Two-sided Dirac bounds for a muon bound to a uniformly charged Nd nucleus

In the continuum in three dimensions (ħ = c = 1, unit mass), the radial Dirac equations are G′ + κG/r = (1 + E − V)F and F′ − κF/r = (1 − E + V)G, with V = −0.438(3 − r²/11.56)/6.8 for r < 3.4 and −0.438/r beyond. This models a fixed nucleus with Z = 60, with rounded parameters and no other forces, and mc² is taken as 105.7 MeV. Bound the lowest level above −1 for κ = −1 (1s1/2), κ = −2 (2p3/2) and κ = 1 (2p1/2). Errors are relative to the binding energy 1 − E.

Bounds are rounded outwards (lower ones down, upper ones up). Errors come from the printed numbers.

Eliminating F shows that Q = ∫[(G′ + κG/r)²/(1 + E − V) + (1 − E + V)G²] dr vanishes on an eigenfunction. Its denominator is positive for E > −1, as V ≤ 0. Completing the square with any guess y(r) for −F/G gives Q ≥ ∫(1 + y²)(L − E)G² dr, where L = V + (1 − y² + y′ − 2κy/r)/(1 + y²). So E ≥ inf L. Since Q falls as E rises, any G with Q < 0 at a trial energy under 1 puts a level below it (Talman's minimax). Averages are taken in G². From a simple start, and with coefficients from convex optimization, each step adds the term that does best and can be rounded and proved in interval arithmetic, with near ties going to the shorter formula. A few of the others, picked by rank, are compared with it, using unrounded and uncertified optima. The tables give L at a few radii, the lower bound's error, and the time to round and prove it. Errors are measured from the middle of a validated node count's interval.

Take κ = −1 (1s1/2). As V ≥ −0.438/r, E ≥ √(1 − 0.438²) ≥ 0.8989 (57%).
1. With y = 0.16, L = V + (0.9744 + 0.32/r)/1.0256 ≥ 0.9109, tightest at r ≈ 3.0.
2. Adding e^(−0.5r) removes 74% of the error. That gain would be 93% as large with r e^(−0.1r) and 39% with 1/(0.5 + r). With y = 0.18 − 0.18e^(−0.5r), y′ + 2y/r = 0.36/r + 0.09(r − 4)e^(−0.5r)/r and L ≥ 0.9291, tightest at r ≈ 3.2 and 8.1.
3. Adding 1/(0.5 + r) removes 62% of the error. That gain would be 98% as large with e^(−2r) and 8.1% with e^(−0.2r). With y = 0.15 − 0.367e^(−0.5r) + 0.184/(0.5 + r), y′ + 2y/r = 0.3/r + 0.1835(r − 4)e^(−0.5r)/r + 0.736(1 + r)/(r(1 + 2r)²) and L ≥ 0.933, tightest at r ≈ 3.0 and 7.3.
A node count gives 0.9354233 < E < 0.9354234.
step | L(0.9) | L(2.5) | L(4.6) | L(7.6) | L(10) | error | time
1 | 1.1080 | 0.9165 | 0.9227 | 0.9335 | 0.9375 | 38% | 9 ms
2 | 1.0043 | 0.9356 | 0.9311 | 0.9292 | 0.9295 | 9.8% | 0.1 s
3 | 0.9350 | 0.9351 | 0.9358 | 0.9331 | 0.9349 | 3.8% | 0.2 s
G = r e^(−0.27r) has ⟨V⟩ ≈ −0.098440 and ⟨0.27²/(1.9374 − V)⟩ ≈ 0.035826, whose sum is below −0.0626, so E ≤ 0.9374 (3.1%). G = r e^(−0.348√(r² + 9)) has ⟨V⟩ ≈ −0.10349301 and ⟨(0.348r/√(9 + r²))²/(1.935454 − V)⟩ ≈ 0.03894623, whose sum is below −0.064546, so E ≤ 0.935454 (0.047%). The Schrödinger equation gives about 0.935855, rest mass included, which these bounds exclude even without the node count.

Take κ = −2 (2p3/2). As V ≥ −0.438/r, E ≥ √(1 − (0.438/2)²) ≥ 0.97572 (1.5%).
1. With y = 0.11085, y′ + 4y/r = 0.4434/r and L ≥ 0.97572, tightest at r = ∞.
A node count gives 0.97607999 < E < 0.97608000.
step | L(3) | L(6.4) | L(11) | L(17) | L(30) | error | time
1 | 0.97864 | 0.97573 | 0.97572 | 0.97572 | 0.97572 | 1.5% | 20 ms
G = r² e^(−0.22r) has ⟨V⟩ ≈ −0.04780735 and ⟨0.22²/(1.976111 − V)⟩ ≈ 0.02391767, whose sum is below −0.023889, so E ≤ 0.976111 (0.13%). G = r² e^(−0.22√(r² + 1.44)) has ⟨V⟩ ≈ −0.047342041 and ⟨(0.22r/√(1.44 + r²))²/(1.9760885 − V)⟩ ≈ 0.023430481, whose sum is below −0.0239115, so E ≤ 0.9760885 (0.036%).

Take κ = 1 (2p1/2).
1. With y = −1.383/r + 0.104, y′ − 2y/r = 4.149/r² − 0.208/r and L ≥ 0.97444, tightest at r ≈ 8.5.
2. Adding r/(25 + r²) removes 51% of the error. That gain would be 97% as large with r/√(400 + r²). With y = −1.383/r + 0.112 − 0.09r/(25 + r²), y′ − 2y/r = 4.149/r² − 0.224/r + 0.09(25 + 3r²)/(25 + r²)² and L ≥ 0.97489, tightest at r ≈ 3.4 and 7.7.
A node count gives 0.9753219 < E < 0.9753220.
step | L(3) | L(6) | L(10) | L(16) | L(30) | error | time
1 | 0.97822 | 0.97481 | 0.97452 | 0.97521 | 0.97640 | 3.6% | 0.1 s
2 | 0.97716 | 0.97492 | 0.97490 | 0.97490 | 0.97494 | 1.8% | 0.2 s
G = r² e^(−0.23r) has ⟨V⟩ ≈ −0.04992127 and ⟨(3/r − 0.23)²/(1.975364 − V)⟩ ≈ 0.02528491, whose sum is below −0.024636, so E ≤ 0.975364 (0.17%). G = r² e^(−0.227√(r² + 1)) has ⟨V⟩ ≈ −0.04893046 and ⟨(3/r − 0.227r/√(1 + r²))²/(1.975338 − V)⟩ ≈ 0.02426764, whose sum is below −0.024662, so E ≤ 0.975338 (0.065%).

Without the node counts, the best bounds above put E(−2) − E(−1) between 4.25 and 4.56 MeV, and E(1) − E(−2) between −0.127 and −0.040 MeV, which fixes the sign of this spin–orbit splitting.